# Bounds from the two-particle reduced Hamiltonian: 7 electrons in 6 orbitals of the radical [CH]=CN with its C1–C2 bond stretched to 2.00 Å

The radical C₂H₄N (SMILES [CH]=CN, with its heavy atoms numbered from the left), with its C1–C2 bond stretched from 1.30 to 2.00 Å. Bond lengths in Å: C2–N 1.41; C1–H4 1.06. We keep 7 electrons in 6 localized ROHF/cc-pVDZ orbitals of the doublet, and freeze the other 16. Filled in the mean field: 1 = σ(C1–H4), 2 = π(C2–N), 3 = sp(C1). Half filled: 4 = p(C1). Empty: 5 = π*(C2–N), 6 = σ*(C1–H4). Only the repulsion integrals that round to at least 20 millihartree in size are kept, and the mean field of the others is included in h.

H = Σ h_pq E_pq + ½ Σ (pq|rs) (E_pq E_rs − δ_qr E_ps), where E_pq = a†_p↑ a_q↑ + a†_p↓ a_q↓. It is defined by these rounded integrals, in units of 5 millihartree, with h_pq = h_qp and (pq|rs) = (qp|rs) = (rs|pq). Any others are zero.
h11 = −588, h22 = −397, h33 = −523, h44 = −490, h55 = −360, h66 = −404, h12 = −1, h13 = −42, h14 = −4, h15 = 4, h16 = −53, h23 = 3, h24 = 5, h25 = 1, h34 = −8, h35 = −23, h36 = −12, h45 = 38, h46 = 11, h56 = −2
(11|11) = 140, (11|22) = 32, (11|33) = 81, (11|44) = 91, (11|55) = 46, (11|66) = 128, (22|22) = 117, (22|33) = 36, (22|44) = 38, (22|55) = 80, (22|66) = 32, (33|33) = 121, (33|44) = 94, (33|55) = 57, (33|66) = 85, (44|44) = 102, (44|55) = 56, (44|66) = 89, (55|55) = 102, (55|66) = 46, (66|66) = 127
(14|14) = 8, (16|16) = 30, (25|25) = 17, (34|34) = 13, (35|35) = 5, (36|36) = 6, (45|45) = 7, (46|46) = 5
(11|13) = 4, (11|15) = −4, (11|35) = 8, (11|36) = 8, (11|45) = −15, (22|24) = −7, (22|25) = −19, (22|35) = −6, (22|45) = 11, (33|13) = 4, (33|16) = 18, (33|25) = 6, (33|35) = 13, (33|36) = −5, (33|45) = −12, (33|46) = −5, (44|13) = 4, (44|14) = 4, (44|16) = 18, (44|25) = 5, (44|34) = 8, (44|35) = 7, (44|45) = −14, (55|16) = 7, (55|25) = 11, (55|35) = −7, (55|45) = 10, (66|14) = −4, (66|25) = 4, (66|35) = 9, (66|36) = 7, (66|45) = −14
(14|34) = 5, (14|46) = 4, (16|45) = −4, (16|46) = −4, (24|25) = 5, (35|45) = −4

Proved bounds are rounded outwards, and the gaps between them come from the printed numbers. Means, estimates and other approximate numbers below are rounded one at a time, so a list of them can miss its exact total in the last digit, and one that shows as zero may just be small. The bounds and gains that are used to compare choices come from unrounded coefficients, so a proof with rounded ones can differ from them. Choices that are combined are tuned again together, so their gains do not simply add.

The aim is to bound the lowest energy E of 7 electrons from below, with a proof that diagonalizes only a two-particle matrix.

## A trial state

H is small enough to diagonalize numerically, so we use the ground state and its energy to choose a short trial state, allowing up to nine configurations and 36 determinants in all. For an upper bound, mix these configurations, where |2↑2↑↓0⟩ means a†_1↑ a†_1↓ a†_2↑ a†_3↑ a†_3↓ a†_4↑ a†_5↓ acting on the vacuum, and so on:
φ1 = |222↑00⟩
φ2 = |022↑02⟩
φ3 = |202↑20⟩
φ4 = |2↑2↑↓0⟩ − |2↓2↑↑0⟩
φ5 = |2022↑0⟩
φ6 = |↑22↑0↓⟩ − 2|↑22↓0↑⟩ + |↓22↑0↑⟩
φ7 = |↑220↑↓⟩ − |↓220↑↑⟩
φ8 = |220↑20⟩
φ9 = |220↑02⟩
The determinant |222↑00⟩ has the energy −2·588 − 2·397 − 2·523 − 490 + 140 + 117 + 121 + 4·32 + 4·81 + 2·91 + 4·36 + 2·38 + 2·94 − 8 − 13 = −2107. By the Slater–Condon rules, the lower triangle of ⟨φi|H + 2107|φj⟩ is
φ1: 0
φ2: 30, 358
φ3: 17, 0, 218
φ4: 2, 0, −58, 193
φ5: −5, 0, 20, 5, 236
φ6: −12, 12, 0, 0, 0, 939
φ7: 8, 8, 0, 0, 0, 0, 506
φ8: 5, 0, 0, 0, 0, 0, 0, 239
φ9: 6, 0, 0, 0, 0, 0, 0, 0, 354
Take ψ = 100 φ1 − 8 φ2 − 9 φ3 − 4 φ4 + 3 φ5 + φ6 − φ7 − 2 φ8 − 2 φ9. Then ⟨ψ|H + 2107|ψ⟩ = −47441 and ⟨ψ|ψ⟩ = 10202, so E ≤ −2107 − 47441/10202 ≤ −2111.65.

## Putting every pair in the lowest pair state

Each of N particles belongs to N − 1 pairs, so H is the sum over all pairs of M/(N − 1), where M = h(1) + h(2) + (N − 1) v(1, 2) is Coleman's reduced Hamiltonian for two particles, and v is the repulsion. If M's lowest eigenvalue is m, then M − m is a sum of projectors on pair states, each of which contributes the square of an operator that removes a pair. There are N(N − 1)/2 pairs, so E ≥ N m/2.

Write s12 for the singlet pair state of orbitals 1 and 2, t12 for their triplets, and so on. The diagonal of M is 2 h_pp + (N − 1)(pp|pp) for s_pp, and h_pp + h_qq + (N − 1)((pp|qq) ± (pq|pq)) for s_pq and t_pq. All eigenvalues below include the off-diagonal elements too, and were bounded in exact arithmetic.

With N = 7 electrons, the diagonal is
s11 −336, s12 −793, s13 −625, s14 −484, s15 −672, s16 −44, s22 −92, s23 −704, s24 −659, s25 −175, s26 −609, s33 −320, s34 −371, s35 −511, s36 −381, s44 −368, s45 −472, s46 −330, s55 −108, s56 −488, s66 −46
t12 −793, t13 −625, t14 −580, t15 −672, t16 −404, t23 −704, t24 −659, t25 −379, t26 −609, t34 −527, t35 −571, t36 −453, t45 −556, t46 −390, t56 −488
Its lowest singlet and triplet eigenvalues are at least −824.72 and −825.14, so E ≥ −3.5·825.14 = −2887.99.

The same can be done with the 5 holes. The completely filled state has the energy −1033. Holes repel each other as electrons do, and their one-particle matrix is minus the Fock matrix of that state, h′_pq = −h_pq − Σ_r (2 (pq|rr) − (pr|rq)):
h′11 = −270, h′22 = −139, h′33 = −280, h′44 = −315, h′55 = −283, h′66 = −442, h′12 = 1, h′13 = 31, h′14 = 4, h′16 = −29, h′23 = −3, h′24 = 2, h′25 = −23, h′34 = −4, h′35 = −19, h′36 = −6, h′45 = 31, h′46 = −1, h′56 = 2

With N = 5 holes, the diagonal is
s11 20, s12 −281, s13 −226, s14 −189, s15 −369, s16 −80, s22 190, s23 −275, s24 −302, s25 −34, s26 −453, s33 −76, s34 −167, s35 −315, s36 −358, s44 −222, s45 −346, s46 −381, s55 −158, s56 −541, s66 −376
t12 −281, t13 −226, t14 −253, t15 −369, t16 −320, t23 −275, t24 −302, t25 −170, t26 −453, t34 −271, t35 −355, t36 −406, t45 −402, t46 −421, t56 −541
Its lowest singlet and triplet eigenvalues are at least −547.27 and −549, so E ≥ −1033 − 2.5·549 = −2405.5.

Holes do better, so go on with holes. The bound is still about 293.9 below the upper bound.

## Limits on how the pairs can be distributed

From now on let s12 and t12 also stand for the mean numbers of hole pairs in those states, and n1 for the mean number of holes in orbital 1. Counting pairs gives 4 n1 = 2 s11 + Σ_q (s1q + t1q), over q ≠ 1. The bound lets all 10 pairs sit in one state, which fermions can't do. None of these quantities can be negative:
- 4 − Σ s, summed over all singlet states, which is half the excess of the total spin squared over its least value.
- 1 − n_p + s_pp, 2 − n_p − n_q + 2 s_pq and 6 − 3 n_p − 3 n_q + 2 t_pq, from squaring the operators that add a pair of holes (the D condition).
- n_p − 2 s_pp, n_p + s_pq − t_pq and 3 n_p − 3 s_pq − t_pq, from squaring the operators that flip a spin in p, or move a particle from p to q without or with a spin matrix (the G condition).
Subtracting any positive multiples of them from H only lowers it, and changes only the diagonal of M and a constant. Subtracting x s_pq or x t_pq lowers that element by 4x, and subtracting x n_p lowers each element by x for each of its particles in p.

Optimizing all 103 quantities together shows that they could raise the bound to about −2218.85 (computed, not proved), and we look for a short proof that comes close to that. We add a few quantities at a time, and stop when the rest would close little of the gap to the upper bound.

## Round 1

The bound so far would be reached by about these numbers of pairs, after sharing out any under 0.1 among the rest:
t36 = 0.14, t46 = 0.33, t56 = 9.53
They imply n ≈ (0.00, 0.00, 0.04, 0.08, 2.38, 2.50), against (0.01, 0.02, 0.00, 1.00, 1.98, 1.99) in ψ. That puts more than two holes in orbitals 5 and 6. By itself a quantity can help only if it is negative for these numbers, and it can be used most heavily if it is nearly zero in ψ. Each table has a selection of the quantities not yet subtracted. Of those that are clearly negative, it has up to seven that are most negative compared with their effect on M, and any with Σ s. Of those that are clearly positive, it has the one that is smallest in ψ. The last column is what each quantity would add alone, with the best multiples (computed, not proved).

| quantity | for these numbers | in ψ | gain |
| --- | --- | --- | --- |
| 4 − Σ s | 4.00 | 0.00 | 0.0 |
| 1 − n5 + s55 | −1.38 | 0.01 | 111.2 |
| 1 − n6 + s66 | −1.50 | 0.01 | 63.5 |
| 6 − 3 n1 − 3 n6 + 2 t16 | −1.50 | 0.00 | 59.6 |
| 2 − n5 − n6 + 2 s56 | −2.88 | 0.00 | 0.6 |
| n5 + s56 − t56 | −7.15 | 0.01 | 1.6 |
| 3 n5 − 3 s56 − t56 | −2.38 | 0.04 | 71.9 |
| n6 + s56 − t56 | −7.03 | 0.02 | 1.6 |

Optimizing these together, and leaving out those that add little, leads us to subtract
17.1(4 − Σ s) + 58.9(1 − n5 + s55) + 57.1(1 − n6 + s66) + 18.9(6 − 3 n1 − 3 n6 + 2 t16) + 10.5(n5 + s56 − t56)

This leaves the constant 297.8 to pay, and the diagonal of M becomes
s11 201.8, s12 −155.9, s13 −100.9, s14 −63.9, s15 −195.5, s16 158.9, s22 258.4, s23 −206.6, s24 −233.6, s25 82.8, s26 −270.8, s33 −7.6, s34 −98.6, s35 −198.2, s36 −175.8, s44 −153.6, s45 −229.2, s46 −198.8, s55 −228.4, s56 −352.4, s66 −308.4
t12 −224.3, t13 −169.3, t14 −196.3, t15 −263.9, t16 −300.7, t23 −275, t24 −302, t25 −121.6, t26 −339.2, t34 −271, t35 −306.6, t36 −292.2, t45 −353.6, t46 −307.2, t56 −336.8
Its lowest singlet and triplet eigenvalues are at least −360.09 and −360.08, so E ≥ −1033 − 2.5·360.09 − 297.8 = −2231.025.

## Where the slack is

As we saw, all the quantities together give about −2218.85. They only change the diagonal of M. The full D, Q and G conditions, whose squares also mix different orbitals, would give about −2113.14 with the same limit on the spin (both computed, not proved).

The lower bound is at most 119.38 below the upper bound. Evaluating each nonnegative part in ψ shows where that slack lies.

| part | slack |
| --- | --- |
| 17.1(4 − Σ s) | 0.00 |
| 58.9(1 − n5 + s55) | 0.49 |
| 57.1(1 − n6 + s66) | 0.38 |
| 18.9(6 − 3 n1 − 3 n6 + 2 t16) | 0.07 |
| 10.5(n5 + s56 − t56) | 0.15 |
| the pairs above the lowest eigenvalue of M | 118.29 |

## Result

So, rounding outwards, −2231.03 ≤ E ≤ −2111.65 is proved for this Hamiltonian. The window is 119.38 wide (about 597 millihartree). Diagonalizing in floating point gives E ≈ −2112.26, which isn't part of the proof.

# The same method for 7 electrons in 6 orbitals of the radical [CH]=CN with its C1–C2 bond stretched to 2.80 Å

The radical C₂H₄N (SMILES [CH]=CN, with its heavy atoms numbered from the left), with its C1–C2 bond stretched from 1.30 to 2.80 Å. Bond lengths in Å: C2–N 1.41; C1–H4 1.06. We keep 7 electrons in 6 localized ROHF/cc-pVDZ orbitals of the doublet, and freeze the other 16. Filled in the mean field: 1 = σ(C1–H4), 2 = π(C2–N), 3 = sp(C1). Half filled: 4 = p(C1). Empty: 5 = π*(C2–N), 6 = σ*(C1–H4).

H = Σ h_pq E_pq + ½ Σ (pq|rs) (E_pq E_rs − δ_qr E_ps), where E_pq = a†_p↑ a_q↑ + a†_p↓ a_q↓. It is defined by these rounded integrals, in units of 5 millihartree, with h_pq = h_qp and (pq|rs) = (qp|rs) = (rs|pq). Any others are zero.
h11 = −593, h22 = −353, h33 = −547, h44 = −509, h55 = −276, h66 = −411, h13 = −40, h16 = −63, h24 = −1, h25 = 5, h35 = −1, h36 = −4, h45 = 7
(11|11) = 144, (11|22) = 25, (11|33) = 83, (11|44) = 97, (11|55) = 30, (11|66) = 128, (22|22) = 119, (22|33) = 29, (22|44) = 28, (22|55) = 82, (22|66) = 25, (33|33) = 127, (33|44) = 106, (33|55) = 39, (33|66) = 90, (44|44) = 112, (44|55) = 35, (44|66) = 96, (55|55) = 112, (55|66) = 31, (66|66) = 125
(13|13) = 2, (14|14) = 8, (16|16) = 30, (25|25) = 17, (34|34) = 18, (36|36) = 8, (46|46) = 5
(11|13) = 4, (11|25) = 2, (11|36) = 12, (11|45) = −3, (22|16) = 2, (22|24) = −1, (22|25) = −20, (22|36) = −1, (22|45) = 1, (33|16) = 22, (33|24) = 1, (33|25) = 4, (33|36) = −11, (33|45) = −3, (44|13) = 5, (44|16) = 21, (44|25) = 3, (44|36) = 1, (44|45) = −3, (55|16) = 3, (55|25) = 12, (55|36) = −3, (55|45) = 2, (66|13) = 2, (66|25) = 2, (66|36) = 8, (66|45) = −3
(13|16) = 5, (13|36) = 3, (14|34) = 7, (14|46) = 5, (16|25) = 1, (16|36) = −4, (16|45) = −1, (24|25) = 1, (25|36) = −1, (34|35) = −1, (34|46) = 5

The aim is to bound the lowest energy E of 7 electrons from below, with a proof that diagonalizes only a two-particle matrix.

## A trial state

H is small enough to diagonalize numerically, so we use the ground state and its energy to choose a short trial state, allowing up to nine configurations and 36 determinants in all. For an upper bound, mix these configurations, where |↑22↓0↑⟩ means a†_1↑ a†_2↑ a†_2↓ a†_3↑ a†_3↓ a†_4↓ a†_6↑ acting on the vacuum, and so on:
φ1 = |222↑00⟩
φ2 = |022↑02⟩
φ3 = |202↑20⟩
φ4 = |↑22↑0↓⟩ − 2|↑22↓0↑⟩ + |↓22↑0↑⟩
φ5 = |↑2↓↑02⟩ − |↓2↑↑02⟩
φ6 = |220↑02⟩
φ7 = |2↑2↑↓0⟩ − |2↓2↑↑0⟩
The determinant |222↑00⟩ has the energy −2·593 − 2·353 − 2·547 − 509 + 144 + 119 + 127 + 4·25 + 4·83 + 2·97 + 4·29 + 2·28 + 2·106 − 2·2 − 8 − 18 = −2125. By the Slater–Condon rules, the lower triangle of ⟨φi|H + 2125|φj⟩ is
φ1: 0
φ2: 30, 362
φ3: 17, 0, 221
φ4: −15, 15, 0, 945
φ5: 8, −61, 0, −15, 632
φ6: 8, 2, 0, 0, −53, 371
φ7: 0, 0, −64, 0, 0, 0, 188
Take ψ = 50 φ1 − 4 φ2 − 4 φ3 + φ4 − φ5 − φ6 − φ7. Then ⟨ψ|H + 2125|ψ⟩ = −11616 and ⟨ψ|ψ⟩ = 2543, so E ≤ −2125 − 11616/2543 ≤ −2129.56.

## Putting every pair in the lowest pair state

All eigenvalues below include the off-diagonal elements too, and were bounded in exact arithmetic.

With N = 7 electrons, the diagonal is
s11 −322, s12 −796, s13 −630, s14 −472, s15 −689, s16 −56, s22 8, s23 −726, s24 −694, s25 −35, s26 −614, s33 −332, s34 −312, s35 −589, s36 −370, s44 −346, s45 −575, s46 −314, s55 120, s56 −501, s66 −72
t12 −796, t13 −654, t14 −568, t15 −689, t16 −416, t23 −726, t24 −694, t25 −239, t26 −614, t34 −528, t35 −589, t36 −466, t45 −575, t46 −374, t56 −501
Its lowest singlet and triplet eigenvalues are at least −829.84 and −829.85, so E ≥ −3.5·829.85 = −2904.475.

The same can be done with the 5 holes. The completely filled state has the energy −1119. Holes repel each other as electrons do, and their one-particle matrix is minus the Fock matrix of that state, h′_pq = −h_pq − Σ_r (2 (pq|rr) − (pr|rq)):
h′11 = −237, h′22 = −127, h′33 = −246, h′44 = −296, h′55 = −253, h′66 = −411, h′13 = 25, h′16 = −25, h′25 = −19, h′35 = 1, h′36 = −1, h′45 = 10

With N = 5 holes, the diagonal is
s11 102, s12 −264, s13 −143, s14 −113, s15 −370, s16 −16, s22 222, s23 −257, s24 −311, s25 16, s26 −438, s33 16, s34 −46, s35 −343, s36 −265, s44 −144, s45 −409, s46 −303, s55 −58, s56 −540, s66 −322
t12 −264, t13 −159, t14 −177, t15 −370, t16 −256, t23 −257, t24 −311, t25 −120, t26 −438, t34 −190, t35 −343, t36 −329, t45 −409, t46 −343, t56 −540
Its lowest singlet and triplet eigenvalues are at least −542.9 and −542.92, so E ≥ −1119 − 2.5·542.92 = −2476.3.

Holes do better, so go on with holes. The bound is still about 346.7 below the upper bound.

## Limits on how the pairs can be distributed

From now on let s12 and t12 also stand for the mean numbers of hole pairs in those states, and n1 for the mean number of holes in orbital 1. Counting pairs gives 4 n1 = 2 s11 + Σ_q (s1q + t1q), over q ≠ 1. None of these quantities can be negative:
- 4 − Σ s, summed over all singlet states, which is half the excess of the total spin squared over its least value.
- 1 − n_p + s_pp, 2 − n_p − n_q + 2 s_pq and 6 − 3 n_p − 3 n_q + 2 t_pq, from squaring the operators that add a pair of holes (the D condition).
- n_p − 2 s_pp, n_p + s_pq − t_pq and 3 n_p − 3 s_pq − t_pq, from squaring the operators that flip a spin in p, or move a particle from p to q without or with a spin matrix (the G condition).
Subtracting x s_pq or x t_pq lowers that element by 4x, and subtracting x n_p lowers each element by x for each of its particles in p.

Optimizing all 103 quantities together shows that they could raise the bound to about −2180.92 (computed, not proved), and we look for a short proof that comes close to that.

## Round 1

The bound so far would be reached by about these numbers of pairs, after sharing out any under 0.1 among the rest:
t26 = 0.11, t56 = 9.89
They imply n ≈ (0.00, 0.03, 0.00, 0.00, 2.47, 2.50), against (0.02, 0.01, 0.00, 1.00, 1.99, 1.98) in ψ. That puts more than two holes in orbitals 5 and 6. The last column is what each quantity would add alone, with the best multiples (computed, not proved).

| quantity | for these numbers | in ψ | gain |
| --- | --- | --- | --- |
| 4 − Σ s | 4.00 | 0.00 | 0.0 |
| 1 − n5 + s55 | −1.47 | 0.01 | 129.6 |
| 1 − n6 + s66 | −1.50 | 0.01 | 87.9 |
| 2 − n5 − n6 + 2 s56 | −2.97 | 0.00 | 0.0 |
| n5 + s56 − t56 | −7.42 | 0.02 | 0.0 |
| 3 n5 − 3 s56 − t56 | −2.47 | 0.05 | 75.7 |
| n6 + s56 − t56 | −7.39 | 0.01 | 0.0 |
| 3 n6 − 3 s56 − t56 | −2.39 | 0.04 | 43.1 |

Optimizing these together, and leaving out those that add little, leads us to subtract
65.5(1 − n5 + s55) + 29.8(1 − n6 + s66) + 22.5(2 − n5 − n6 + 2 s56) + 22.6(3 n5 − 3 s56 − t56)

This leaves the constant 140.3 to pay, and the diagonal of M becomes
s11 102, s12 −264, s13 −143, s14 −113, s15 −349.8, s16 36.3, s22 222, s23 −257, s24 −311, s25 36.2, s26 −385.7, s33 16, s34 −46, s35 −322.8, s36 −212.7, s44 −144, s45 −388.8, s46 −250.7, s55 −279.6, s56 −376.3, s66 −336.6
t12 −264, t13 −159, t14 −177, t15 −349.8, t16 −203.7, t23 −257, t24 −311, t25 −99.8, t26 −385.7, t34 −190, t35 −322.8, t36 −276.7, t45 −388.8, t46 −290.7, t56 −377.1
Its lowest singlet and triplet eigenvalues are at least −396.06 and −396.06, so E ≥ −1119 − 2.5·396.06 − 140.3 = −2249.45.

## Round 2

The bound so far would be reached by about these numbers of pairs, after sharing out any under 0.1 among the rest:
s26 = 1.3, s36 = 0.17, s45 = 2.12, s55 = 0.12, s56 = 0.66, s66 = 1.2, t26 = 2.93, t56 = 1.5
They imply n ≈ (0.00, 1.06, 0.04, 0.53, 1.13, 2.24).

| quantity | for these numbers | in ψ | gain |
| --- | --- | --- | --- |
| 4 − Σ s | −1.57 | 0.00 | 1.8 |
| 1 − n4 + s44 | 0.47 | 0.00 | 0.0 |
| 3 n2 − 3 s26 − t26 | −3.66 | 0.00 | 18.4 |
| 6 − 3 n3 − 3 n6 + 2 t36 | −0.85 | 0.05 | 10.9 |
| 3 n4 − 3 s45 − t45 | −4.77 | 0.02 | 12.9 |
| 3 n5 − 3 s45 − t45 | −2.97 | 2.98 | 2.6 |
| 6 − 3 n4 − 3 n6 + 2 t46 | −2.31 | 0.02 | 22.6 |
| 6 − 3 n5 − 3 n6 + 2 t56 | −1.11 | 0.00 | 7.1 |

Optimizing these together with the ones subtracted earlier, and leaving out those that add little, leads us to subtract, in all,
78.3(1 − n5 + s55) + 30.5(1 − n6 + s66) + 16.5(3 n2 − 3 s26 − t26) + 2.9(3 n4 − 3 s45 − t45) + 6.9(6 − 3 n4 − 3 n6 + 2 t46) + 25.3(2 − n5 − n6 + 2 s56) + 23.8(3 n5 − 3 s56 − t56)

This leaves the constant 200.8 to pay, and the diagonal of M becomes
s11 102, s12 −313.5, s13 −143, s14 −101, s15 −337.8, s16 60.5, s22 123, s23 −306.5, s24 −348.5, s25 −1.3, s26 −213, s33 16, s34 −34, s35 −310.8, s36 −188.5, s44 −120, s45 −330, s46 −214.5, s55 −306.8, s56 −348.1, s66 −291
t12 −313.5, t13 −159, t14 −165, t15 −337.8, t16 −179.5, t23 −306.5, t24 −348.5, t25 −137.3, t26 −345, t34 −178, t35 −310.8, t36 −252.5, t45 −353.2, t46 −309.7, t56 −336.1
Its lowest singlet and triplet eigenvalues are at least −358.51 and −358.51, so E ≥ −1119 − 2.5·358.51 − 200.8 = −2216.075.

## Round 3

The bound so far would be reached by about these numbers of pairs, after sharing out any under 0.1 among the rest:
s13 = 0.12, s15 = 0.46, s36 = 0.19, s56 = 0.47, s66 = 0.93, t12 = 0.97, t15 = 1.18, t24 = 0.15, t26 = 3.56, t45 = 0.24, t56 = 1.73
They imply n ≈ (0.68, 1.17, 0.08, 0.10, 1.02, 1.95).

| quantity | for these numbers | in ψ | gain |
| --- | --- | --- | --- |
| 4 − Σ s | 1.83 | 0.00 | 0.0 |
| 1 − n2 + s22 | −0.17 | 0.99 | 0.7 |
| 2 − n1 − n6 + 2 s16 | −0.64 | 0.00 | 8.5 |
| 6 − 3 n1 − 3 n6 + 2 t16 | −1.91 | 0.01 | 8.5 |
| 6 − 3 n2 − 3 n5 + 2 t25 | −0.57 | 0.00 | 3.7 |
| 2 − n2 − n6 + 2 s26 | −1.12 | 0.02 | 11.2 |
| n2 + s26 − t26 | −2.39 | 0.00 | 15.8 |
| n6 + s26 − t26 | −1.61 | 1.97 | 5.0 |

Optimizing these together with the ones subtracted earlier, and leaving out those that add little, leads us to subtract, in all,
90.3(1 − n5 + s55) + 8.8(6 − 3 n2 − 3 n5 + 2 t25) + 13.3(n2 + s26 − t26) + 13(3 n2 − 3 s26 − t26) + 2.6(3 n4 − 3 s45 − t45) + 2.7(6 − 3 n4 − 3 n6 + 2 t46) + 27.8(2 − n5 − n6 + 2 s56) + 27.9(3 n5 − 3 s56 − t56)

This leaves the constant 214.9 to pay, and the diagonal of M becomes
s11 102, s12 −289.9, s13 −143, s14 −112.7, s15 −309.2, s16 19.9, s22 170.2, s23 −282.9, s24 −336.6, s25 50.9, s26 −325.2, s33 16, s34 −45.7, s35 −282.2, s36 −229.1, s44 −143.4, s45 −316.7, s46 −266.8, s55 −297.6, s56 −330.9, s66 −250.2
t12 −289.9, t13 −159, t14 −176.7, t15 −309.2, t16 −220.1, t23 −282.9, t24 −336.6, t25 −155.5, t26 −322.8, t34 −189.7, t35 −282.2, t36 −293.1, t45 −337.5, t46 −328.4, t56 −331.7
Its lowest singlet and triplet eigenvalues are at least −344.4 and −344.4, so E ≥ −1119 − 2.5·344.4 − 214.9 = −2194.9.

## Round 4

This round allows every quantity subtracted earlier, including any since left out. With those, the best bound would be reached by about these numbers of pairs, after sharing out any under 0.1 among the rest:
s13 = 0.22, s24 = 0.29, s26 = 0.28, s36 = 0.5, s45 = 0.55, s55 = 0.47, s56 = 0.64, s66 = 0.8, t15 = 0.42, t24 = 0.71, t26 = 0.86, t45 = 0.78, t46 = 0.86, t56 = 2.62
They imply n ≈ (0.16, 0.54, 0.18, 0.80, 1.49, 1.84).

| quantity | for these numbers | in ψ | gain |
| --- | --- | --- | --- |
| 4 − Σ s | 0.25 | 0.00 | 0.0 |
| 3 n1 − 3 s13 − t13 | −0.18 | 0.04 | 0.0 |
| 3 n3 − 3 s13 − t13 | −0.12 | 0.00 | 0.0 |
| n1 + s15 − t15 | −0.26 | 0.00 | 0.1 |
| 3 n3 − 3 s36 − t36 | −0.96 | 0.00 | 2.6 |
| 2 − n4 − n6 + 2 s46 | −0.64 | 0.01 | 3.1 |
| n5 + s56 − t56 | −0.49 | 0.02 | 6.4 |
| n6 + s56 − t56 | −0.14 | 0.01 | 0.9 |

Optimizing these together with the ones subtracted earlier, and leaving out those that add little, leads us to subtract, in all,
83.2(1 − n5 + s55) + 6.8(6 − 3 n2 − 3 n5 + 2 t25) + 16.5(n2 + s26 − t26) + 17.1(3 n2 − 3 s26 − t26) + 6.3(3 n3 − 3 s36 − t36) + 3.8(3 n4 − 3 s45 − t45) + 6.2(2 − n4 − n6 + 2 s46) + 2.9(6 − 3 n4 − 3 n6 + 2 t46) + 17.7(n5 + s56 − t56) + 17.6(3 n5 − 3 s56 − t56)

This leaves the constant 153.8 to pay, and the diagonal of M becomes
s11 102, s12 −311.4, s13 −161.9, s14 −109.5, s15 −336.9, s16 −1.1, s22 127.2, s23 −323.3, s24 −354.9, s25 1.7, s26 −331.3, s33 −21.8, s34 −61.4, s35 −328.8, s36 −193.4, s44 −137, s45 −326.8, s46 −334.2, s55 −324.6, s56 −351.6, s66 −292.2
t12 −311.4, t13 −177.9, t14 −173.5, t15 −336.9, t16 −241.1, t23 −323.3, t24 −354.9, t25 −188.7, t26 −336.1, t34 −205.4, t35 −328.8, t36 −307.8, t45 −357.2, t46 −347.8, t56 −350.8
Its lowest singlet and triplet eigenvalues are at least −363.49 and −363.49, so E ≥ −1119 − 2.5·363.49 − 153.8 = −2181.525.

## Where the slack is

As we saw, all the quantities together give about −2180.92. They only change the diagonal of M. The full D, Q and G conditions, whose squares also mix different orbitals, would give about −2130.51 with the same limit on the spin (both computed, not proved).

The lower bound is at most 51.97 below the upper bound.

| part | slack |
| --- | --- |
| 83.2(1 − n5 + s55) | 0.52 |
| 6.8(6 − 3 n2 − 3 n5 + 2 t25) | 0.00 |
| 16.5(n2 + s26 − t26) | 0.00 |
| 17.1(3 n2 − 3 s26 − t26) | 0.00 |
| 6.3(3 n3 − 3 s36 − t36) | 0.03 |
| 3.8(3 n4 − 3 s45 − t45) | 0.08 |
| 6.2(2 − n4 − n6 + 2 s46) | 0.07 |
| 2.9(6 − 3 n4 − 3 n6 + 2 t46) | 0.07 |
| 17.7(n5 + s56 − t56) | 0.31 |
| 17.6(3 n5 − 3 s56 − t56) | 0.91 |
| the pairs above the lowest eigenvalue of M | 49.97 |
| rounding of the total and of the rows above | 0.01 |

## Result

So, rounding outwards, −2181.53 ≤ E ≤ −2129.56 is proved for this Hamiltonian. The window is 51.97 wide (about 260 millihartree). Diagonalizing in floating point gives E ≈ −2129.97, which isn't part of the proof.